An off-centre donor in a parabolic dot

The confinement has ω_x = 2, ω_y = 2 and ω_z = 0.25. In effective atomic units and without spin, H = ½p² + 2(x − 1)² + 2y² + 0.03125z² − 1/r. Enclose E, the lowest level with odd parity under y → −y and even parity under z → −z, in the 3D continuum.

Bounds, including intermediate ones, are rounded outwards (lower ones down, upper ones up), and each ε up to which W ≥ 0 is proved is rounded down. Gaps and percentages come from the printed numbers.

Expanded, H = H₀ − 1/r with H₀ = ½p² + 2ρ² + 0.03125z² − 4x + 2, where ρ² = x² + y². Its normal modes have Ω = 2 along x; Ω = 2 along y, with one quantum of 2 for the odd parity; Ω = 0.25 along z. So its spectrum in the sector starts at E₀ = 4.125.

Dropping the harmonic terms leaves the Coulomb level n = 2, so E ≥ −1/8. Giving 0.115p² to the attraction puts its level n = 2 at −0.125/0.23. Then H₀ − 0.115p² starts at 4.125·√0.77 ≥ 3.6196. Together, E ≥ 3.0761. From above, the trial function r e^(−λr) with nℓ, abs(m) = 2p, 1 has ⟨H⟩ = 0.5λ² − 0.5λ + 2 + (771/64)/λ², and λ = 2.4 gives E ≤ 5.7715.

To prove E ≥ ε, show that H − ε has no negative eigenvalue. For a share t of the kinetic energy, write H − ε = [t(p² + λ²)/2 − 1/r] + W. The bracket is diagonal in the Sturmians, which are Coulomb functions with the common exponent λ and ⟨1/r⟩ = 1. Its entries are tλn − 1, with n = radial nodes + ℓ + 1, so only the first few are negative. If W ≥ 0, then W ≥ WP(PWP)⁻¹PW for any projector P (Aronszajn), and with P on a few Sturmians that leaves a finite matrix. For one function φ, with w = ⟨s, Wφ⟩ on each Sturmian s, the determinant changes sign, so that one negative eigenvalue is lifted, if ⟨φ, Wφ⟩ + Σw²/(tλn − 1) < 0. Sturmians left out of a table have w = 0.

Take t = 0.126, λ = 3 and ε = 3.28. Then H₀ − 0.063p² starts at 4.125·√0.874 ≥ 3.8563. That is at least ε + tλ²/2 = 3.847, so W ≥ 0. For the single Sturmian φ with nℓ, abs(m) = 2p, 1,
  Wφ = [5.244/r − 5.78 + 2ρ² + 0.03125z² − 4x]φ.
The table has each operator's element between s and φ at λ = 1. By scaling, w is their sum with the weights −5.78/3 ≈ −1.9267, 2/3³ ≈ 0.074074, 0.03125/3³ ≈ 0.0011574 and −4/3² ≈ −0.44444, plus 5.244 for s = φ.
s (nℓ, abs(m)) | overlap | ρ² | z² | x | w | tλn − 1 | w²/(tλn − 1)
2p, 1 | 2 | 12 | 3 | 0 | 2.283 | −0.244 | −21.36
3p, 1 | −1 | −18 | −9/2 | 0 | 0.5882 | 0.134 | 2.582
3d, 2 | 0 | 0 | 0 | −3 | 1.333 | 0.134 | 13.26
4p, 1 | 0 | 18√10/5 | 9√10/10 | 0 | 0.8466 | 0.512 | 1.400
4d, 2 | 0 | 0 | 0 | √6/2 | −0.5443 | 0.512 | 0.5786
4f, 1 | 0 | −8√15/5 | 8√15/5 | 0 | −0.4518 | 0.512 | 0.3987
5p, 1 | 0 | −6√5/5 | −3√5/10 | 0 | −0.1995 | 0.89 | 0.04472
5f, 1 | 0 | 2√30/5 | −2√30/5 | 0 | 0.1598 | 0.89 | 0.02869
The last column and ⟨φ, Wφ⟩ = 2.283 add up to −0.78 < 0. That lifts the bracket's only negative entry, so E ≥ 3.28.

Now P takes all Sturmians with n ≤ N. The upper bound is Rayleigh–Ritz's in the same shells, with its own λ, and both are checked in interval arithmetic.
N | functions | λ | t | lower | upper | gap/binding | seconds, given λ
2 | 1 | 2.9 | 0.131 | 3.28 | 5.8 | 3.8 | 0.02
3 | 3 | 3 | 0.115 | 3.36 | 4.38 | 1.5 | 0.02
4 | 7 | 3 | 0.109 | 3.403 | 3.87 | 0.70 | 0.02
6 | 22 | 3 | 0.1034 | 3.440 | 3.550 | 0.17 | 0.03
8 | 50 | 4 | 0.0665 | 3.4530 | 3.482 | 0.044 | 0.04
11 | 125 | 4 | 0.0658 | 3.4596 | 3.4633 | 0.0056 | 0.1
15 | 308 | 4 | 0.06577 | 3.460829 | 3.46104 | 3.2e-4 | 1
18 | 525 | 5 | 0.04552 | 3.460886 | 3.460919 | 5.0e-5 | 6
The binding energy obeys 0.664081 ≤ E₀ − E ≤ 0.664114, and relative gaps use its lower end. The earlier lower bounds fall short of the best upper one by 540% (free atom), 58% (shared kinetic energy) and 27% (one-function projection). For a host like InP (mass 0.08, permittivity 12.5) the energy unit is 13.9 meV, so this level lies about 9.23 meV below E₀.

Keeping only the lowest angular momenta, at N = 15 and the same λ, with t searched afresh:
max ℓ | its weight in ψ at N = 18 (uncertified) | lower | upper
1 | 0.4193 | 3.23 | 5.5
2 | 0.3367 | 3.377 | 4.16
3 | 0.1435 | 3.424 | 3.73
4 | 0.0618 | 3.442 | 3.58
5 | 0.0221 | 3.4516 | 3.513

At N = 15 and λ = 4, a small t leaves more Sturmians with tλn < 1, and a large t makes W ≥ 0 fail sooner:
t | 1/(tλ) | W ≥ 0 is proved up to ε = | lower
0.007 | 35.7 | 4.0545 | none found
0.02 | 12.5 | 3.9235 | 3.436
0.04 | 6.25 | 3.7216 | 3.4580
0.06577 | 3.80 | 3.46088 | 3.460829
0.13 | 1.92 | 2.8075 | 2.807

The best Ritz function's moments (uncertified), with the first trial's in brackets, are ⟨1/r⟩ ≈ 0.715 (1.20), ⟨x²⟩ ≈ 1.10 (0.260), ⟨y²⟩ ≈ 0.720 (0.781), ⟨z²⟩ ≈ 1.03 (0.260) and ⟨x⟩ ≈ 0.921 (0).

Other levels, bounded the same way:
sector | level | lower | upper | level − E ≥ | ≤
even in y, even in z | 1 | 1.27521 | 1.27525 | −2.18571 | −2.18563
even in y, odd in z | 1 | 1.89759 | 1.89848 | −1.56333 | −1.56240
odd in y, odd in z | 1 | 3.9351 | 3.9383 | 0.4741 | 0.4775

The sector's lowest level of H + gx is concave in g, and its slope is the mean ⟨x⟩. So the chords between lower bounds at ±g and E ≤ 3.460919 enclose that mean.
g | lower at g | lower at −g | mean ≥ | ≤
1 | 4.256369 | 2.410643 | 0.79 | 1.06
0.1 | 3.551745 | 3.367310 | 0.908 | 0.937
0.01 | 3.470093 | 3.451613 | 0.917 | 0.931